A ground-state bootstrap for a spin-½ chain of period two with XZ, YY and Z terms

Each cell n ∈ ℤ has two spins ½, with Pauli matrices (Xₙ, Yₙ, Zₙ) and (X′ₙ, Y′ₙ, Z′ₙ), and

H = Σₙ [−X′ₙZₙ₊₁ − 0.5 YₙY′ₙ − Zₙ].

Without a trial state, bound ⟨ZₙZₙ₊₁⟩ and the energy per cell, e, in every translation-invariant ground state.

Bounds are rounded outwards (lower ones down, upper ones up). Widths and percentages come from the printed bounds.

A ground state is stationary and no local operator A can lower its energy, so ⟨[H, A]⟩ = 0 and ⟨A†[H, A]⟩ ≥ 0. For example,

[H, Xₙ] = 2i(−Yₙ − X′ₙ₋₁Yₙ + 0.5ZₙY′ₙ),
[H, Zₙ] = 2i(−0.5XₙY′ₙ),
[H, X′ₙ] = 2i(0.5YₙZ′ₙ),
[H, Z′ₙ] = 2i(−0.5YₙX′ₙ + Y′ₙZₙ₊₁).

A semidefinite program over locally translation-invariant density matrices on four spins (ordered 1, 1′, 2, …) gives only ⟨ZₙZₙ₊₁⟩ ≥ −1. Each line adds one equation, or the real part of one inequality, rescaled and with its strings translated to the origin. It was picked for its gain and brevity, from up to 12 violated ones tried at that step. Its value at the previous optimum and the program's new bound follow.
- A = Y′₁X₂ + iY′₁Y₂: ⟨4Z₁ + Y₁Y′₁⟩ ≥ 4 (was 0.00), and now ⟨ZₙZₙ₊₁⟩ ≥ 0.771.
- A = 2Y′₁ + iZ′₁ + iZ′₁Z₂: ⟨8Z₁ − 4X′₁ − 3Y₁Y′₁ − 12X′₁Z₂ − 2Y₁Y′₁Z₂⟩ ≤ −8 (was 4.81), and now ⟨ZₙZₙ₊₁⟩ ≥ 0.772.
- A = Y₁Z′₁: ⟨X′₁ − 2X₁Z′₁ − 2Y₁Y′₁Z₂ − 2X′₁X₂Z′₂⟩ = 0 (was −1.77), and now ⟨ZₙZₙ₊₁⟩ ≥ 0.890.
- A = X₁Y′₁: ⟨Z₁ − 2Y₁Y′₁ − 2X₁Z′₁Z₂ − 2X′₁Y₂Y′₂⟩ = 0 (was −0.15), and now ⟨ZₙZₙ₊₁⟩ ≥ 0.896.

Starting afresh from ⟨ZₙZₙ₊₁⟩ ≤ 1:
- A = Y′₁ + iZ₁Z′₁: ⟨X′₁Z₂ − Z₁Z₂⟩ ≥ 0 (was −1.00), and still ⟨ZₙZₙ₊₁⟩ ≤ 1.
- A = Y′₁X₂ + 2iY′₁Y₂ − 2Z′₁Y₂: ⟨18Z₁ + 8X′₁ + 5Y₁Y′₁ − 16X′₁Z₂⟩ ≥ 8 (was −16.00), and still ⟨ZₙZₙ₊₁⟩ ≤ 1.
- A = X₁Y′₁: ⟨Z₁ − 2Y₁Y′₁ − 2X₁Z′₁Z₂ − 2X′₁Y₂Y′₂⟩ = 0 (was 0.96), and now ⟨ZₙZₙ₊₁⟩ ≤ 0.980.
- A = Z′₁X₂ + iZ′₁Y₂: ⟨4Z₁ + 3Y₁Y′₁ − 2Y₁Y′₁Z₂⟩ ≥ 4 (was 3.54), and now ⟨ZₙZₙ₊₁⟩ ≤ 0.975.

Starting afresh from e ≤ 2.042:
- A = 2X₁Z′₁ − Y₁Y′₁ + 2iY₁Z′₁: ⟨13Z₁ − 12X′₁ + 2Y₁Y′₁ + 4Z₁X′₁ + 18X′₁Z₂ − 4Z₁Z₂ − 4X′₁X′₂ − 8Z₁X′₁Z₂ + 4X′₁Z₂X′₂⟩ ≥ 8 (was −66.07), and now e ≤ 0.677.
- A = Y′₁Y₂ + 2Z′₁X₂ + iZ′₁Y₂: ⟨12Z₁ + 8X′₁ + 9Y₁Y′₁ − 4X′₁Z₂ − 4Y₁Y′₁Z₂⟩ ≥ 8 (was −23.51), and now e ≤ −0.095.
- A = Z′₁ − iZ₁Y′₁ + 2Z₁Z′₁: ⟨4Z₁ + X₁Z′₁ − Y₁Y′₁ − 6X′₁Z₂ + 2Z₁Z₂ − 4Z₁X′₁Z₂⟩ ≤ 0 (was 14.16), and now e ≤ −0.370.

The state may be averaged over complex conjugation and over the Pauli strings that commute with H, which settles many equations. With the remaining ones that fit the window (for single strings A within it), and the inequalities of all A on k adjacent spins, the bounds are as follows. Where a smaller program happened to certify slightly more, the tables keep its bound. Widths are those of e, relative to the estimate |e| ≈ 2.04166 from the trial state below.

spins | k | equations | ⟨ZₙZₙ₊₁⟩ | e | width / |e| | time
3 | 1 | 0 | −1 to 1 | −2.062 to 0.001 | 101% | 0.07 s
4 | 2 | 2 | 0.9690 to 0.9725 | −2.0420 to −2.0378 | 0.21% | 0.09 s
5 | 3 | 10 | 0.97231 to 0.97240 | −2.04169 to −2.04157 | 0.0059% | 0.2 s

A matrix-product state of bond dimension 4 has ⟨ZₙZₙ₊₁⟩ = 0.9724 and proves e ≤ −2.04166. On five spins:

conditions | ⟨ZₙZₙ₊₁⟩
equations only | −0.943 to 0.976
equations, k = 1 | −0.937 to 0.976
equations, k = 2 | 0.9707 to 0.9725
equations, k = 3 | 0.97231 to 0.97240
e ≤ −2.04166 only | 0.9716 to 0.9731
equations, k = 3, e ≤ −2.04166 | 0.97234 to 0.97240

Without a trial state, the best bounds are 0.97231 ≤ ⟨ZₙZₙ₊₁⟩ ≤ 0.97240 and −2.04169 ≤ e ≤ −2.04157. They come from the first table's row for five spins. The programs' certificates are not printed.